Ranking eight arrangements of HeH₃³⁺ at R = 1.5 bohr

Two electrons (three for doublets and quartets) move in the continuum around fixed charges Z = 2, 1, 1 and 1. In atomic units Ĥ is the sum of h = −∇²/2 − ΣZ/r for each electron and the Coulomb energies among the electrons and among the centres. With R = 1.5, the shapes are:
(a) H(1), He, H(2) and H(3) go round a rhombus of side R, whose angle at H(1) is 60° (C2v, in the yz plane)
(b) He, H(1), H(2) and H(3) go round a rhombus of side R, whose angle at He is 60° (C2v, in the yz plane)
(c) H(1), He, H(2) and H(3) go round a rhombus of side R, whose angle at H(1) is 75° (C2v, in the yz plane)
(d) He, H(1), H(2) and H(3) go round a rhombus of side R, whose angle at He is 75° (C2v, in the yz plane)
(e) He, H(2) and H(3) are each a distance R from H(1), in three perpendicular directions (Cs)
(f) H(1), H(2) and H(3) are each a distance R from He, in three perpendicular directions (C3v)
(g) He, H(2) and H(3) form an equilateral triangle of side R, and H(1) is 3R/2 from each of them (Cs)
(h) H(1), H(2) and H(3) form an equilateral triangle of side R, and He is 3R/2 from each of them (C3v)
How are their lowest singlets, triplets, doublets and quartets ordered?

Bounds are rounded outwards (lower ones down, upper ones up). Widths come from the printed bounds.

Each shape's own Coulomb energy, and certified bounds on its lowest one-electron levels, are:

shape | centres' energy | lower bounds on the levels of h
(a) | 2·1/1.5 + 3·2/1.5 + 1/2.598 ≈ 5.718 | 1a₁ −4.094, 2a₁ −2.675, 1b₂ −2.544
(b) | 3·1/1.5 + 2·2/1.5 + 2/2.598 ≈ 5.436 | 1a₁ −3.862, 2a₁ −2.869, 1b₂ −2.284
(c) | 2·1/1.5 + 2·2/1.5 + 2/1.826 + 1/2.38 ≈ 5.515 | 1a₁ −3.976, 2a₁ −2.722, 1b₂ −2.489
(d) | 2·1/1.5 + 2·2/1.5 + 1/1.826 + 2/2.38 ≈ 5.388 | 1a₁ −3.874, 2a₁ −2.804, 1b₂ −2.365
(e) | 2·1/1.5 + 2/1.5 + 1/2.121 + 2·2/2.121 ≈ 5.024 | 1a′ −3.727, 2a′ −2.759, 1a″ −2.213
(f) | 3·2/1.5 + 3·1/2.121 ≈ 5.414 | 1a₁ −4.053, 2a₁ −2.409, 1e −2.366
(g) | 1/1.5 + 2·2/1.5 + 2·1/2.25 + 2/2.25 ≈ 5.111 | 1a′ −3.876, 2a′ −2.590, 3a′ −2.215
(h) | 3·1/1.5 + 3·2/2.25 ≈ 4.667 | 1a₁ −3.420, 2a₁ −2.849, 1e −2.031

The electrons' repulsion is positive, so filling those levels gives a lower bound, called bare. Bazley's bound restores part of the repulsion, by the Cauchy–Schwarz inequality 1/r₁₂ ≥ (Q r₁₂ Q)⁻¹ on a set Q of orbital pairs. Correlated Gaussians give the upper bound. If that lies below Bazley's bound ρ on the next level of the same symmetry (or a later one, if several are treated together), their residual, weighted by the inverse kinetic energy, gives a third lower bound (Temple and Lehmann). The lowest singlet has no node and so is totally symmetric, while for other spins the lower bounds are taken over every symmetry and Gaussians are tried in the likeliest. The leading configurations' weights are uncertified. Energies below include the centres' own, unrounded. Each enclosure's width is divided by the difference between the table's highest and lowest upper bounds, and braces group chains of overlapping enclosures.

singlet | lowest found | bare | Bazley | best enclosure | width
(a) | ¹A₁ (1a₁)² 94% | −2.470 | −1.459 | [−1.4030934, −1.4030662] | 0.0095%
(b) | ¹A₁ (1a₁)² 91% | −2.288 | −1.356 | [−1.3119068, −1.3118569] | 0.017%
(c) | ¹A₁ (1a₁)² 93% | −2.437 | −1.449 | [−1.4007906, −1.4007537] | 0.013%
(d) | ¹A₁ (1a₁)² 91% | −2.361 | −1.408 | [−1.3579523, −1.3579104] | 0.015%
(e) | ¹A′ (1a′)² 89% | −2.431 | −1.513 | [−1.4647686, −1.4647118] | 0.020%
(f) | ¹A₁ (1a₁)² 94% | −2.692 | −1.659 | [−1.5926912, −1.5926629] | 0.0099%
(g) | ¹A′ (1a′)² 93% | −2.641 | −1.662 | [−1.5983635, −1.5983320] | 0.011%
(h) | ¹A₁ (1a₁)² 75% | −2.174 | −1.386 | [−1.358752, −1.358551] | 0.070%

So (g) < (f) < (e) < (a) < (c) < (h) < (d) < (b), with (g) the lowest of these by at least 0.0056408. Of 28 comparisons with the upper bounds, the bare bounds settle 0, Bazley's 23 and the best 28. Without the centres' energy the order is (a) < (f) < (c) < (b) < (d) < (g) < (e) < (h).

triplet | lowest found | bare | Bazley | best enclosure | width
(a) | ³A₁ 1a₁ 2a₁ 98% | −1.051 | −0.446 | [−0.433101, −0.432992] | 0.016%
(b) | ³A₁ 1a₁ 2a₁ 98% | −1.295 | −0.749 | [−0.7389368, −0.7388911] | 0.0066%
(c) | ³A₁ 1a₁ 2a₁ 98% | −1.183 | −0.607 | [−0.5970513, −0.5969914] | 0.0087%
(d) | ³A₁ 1a₁ 2a₁ 98% | −1.291 | −0.745 | [−0.7328389, −0.7327927] | 0.0067%
(e) | ³A′ 1a′ 2a′ 98% | −1.463 | −0.919 | [−0.9083802, −0.9082982] | 0.012%
(f) | ³A₁ 1a₁ 2a₁ 98% | −1.048 | −0.461 | [−0.447005, −0.446799] | 0.030%
(g) | ³A′ 1a′ 2a′ 97% | −1.355 | −0.778 | [−0.763162, −0.762864] | 0.043%
(h) | ³A₁ 1a₁ 2a₁ 99% | −1.603 | −1.132 | [−1.1252469, −1.1252121] | 0.0050%

So (h) < (e) < (g) < (b) < (d) < (c) < (f) < (a), with (h) the lowest of these by at least 0.2168319. Of 28 comparisons with the upper bounds, the bare bounds settle 2, Bazley's 27 and the best 28. Without the centres' energy the order is (b) < (a) < (d) < (c) < (e) < (g) < (f) < (h).

doublet | lowest found | bare | Bazley | best enclosure | width
(a) | ²A₁ | −5.145 | −2.852 | [−2.8260, −2.7621] | 24%
(c) | ²A₁ | −5.159 | −2.939 | [−2.8718, −2.8603] | 4.3%
(d) | ²A₁ | −5.165 | −3.029 | [−2.95526, −2.94626] | 3.3%
(f) | ²E | −5.101 | −2.871 | [−2.8618, −2.7764] | 32%
(h) | ²A₁ | −5.023 | −3.104 | [−3.104, −3.0310] | 27%

No doublet was sought for (b), (e) or (g). For the others (h) < (d) < {(c), (f), (a)}, with (h) the lowest of these by at least 0.07574. Within braces, (c) lies below (a). Of 10 comparisons with the upper bounds, the bare bounds settle 0, Bazley's 8 and the best 8. Without the centres' energy the order is (a) < (c) < (d) < (f) < (h).

quartet | lowest found | bare | Bazley | best enclosure | width
(a) | ⁴B₂ | −3.595 | −1.907 | [−1.9030, −1.8757] | 6.0%
(c) | ⁴B₂ | −3.672 | −2.020 | [−2.00373, −1.99857] | 1.1%
(d) | ⁴B₂ | −3.656 | −2.048 | [−2.02420, −2.01846] | 1.3%
(f) | ⁴E | −3.414 | −1.792 | [−1.792, −1.755] | 8.2%
(h) | ⁴E | −3.634 | −2.234 | [−2.234, −2.2071] | 6.0%

No quartet was sought for (b), (e) or (g). For the others (h) < (d) < (c) < (a) < (f), with (h) the lowest of these by at least 0.18290. Of 10 comparisons with the upper bounds, the bare bounds settle 0, Bazley's 9 and the best 10. Without the centres' energy the order is (a) < (c) < (d) < (f) < (h).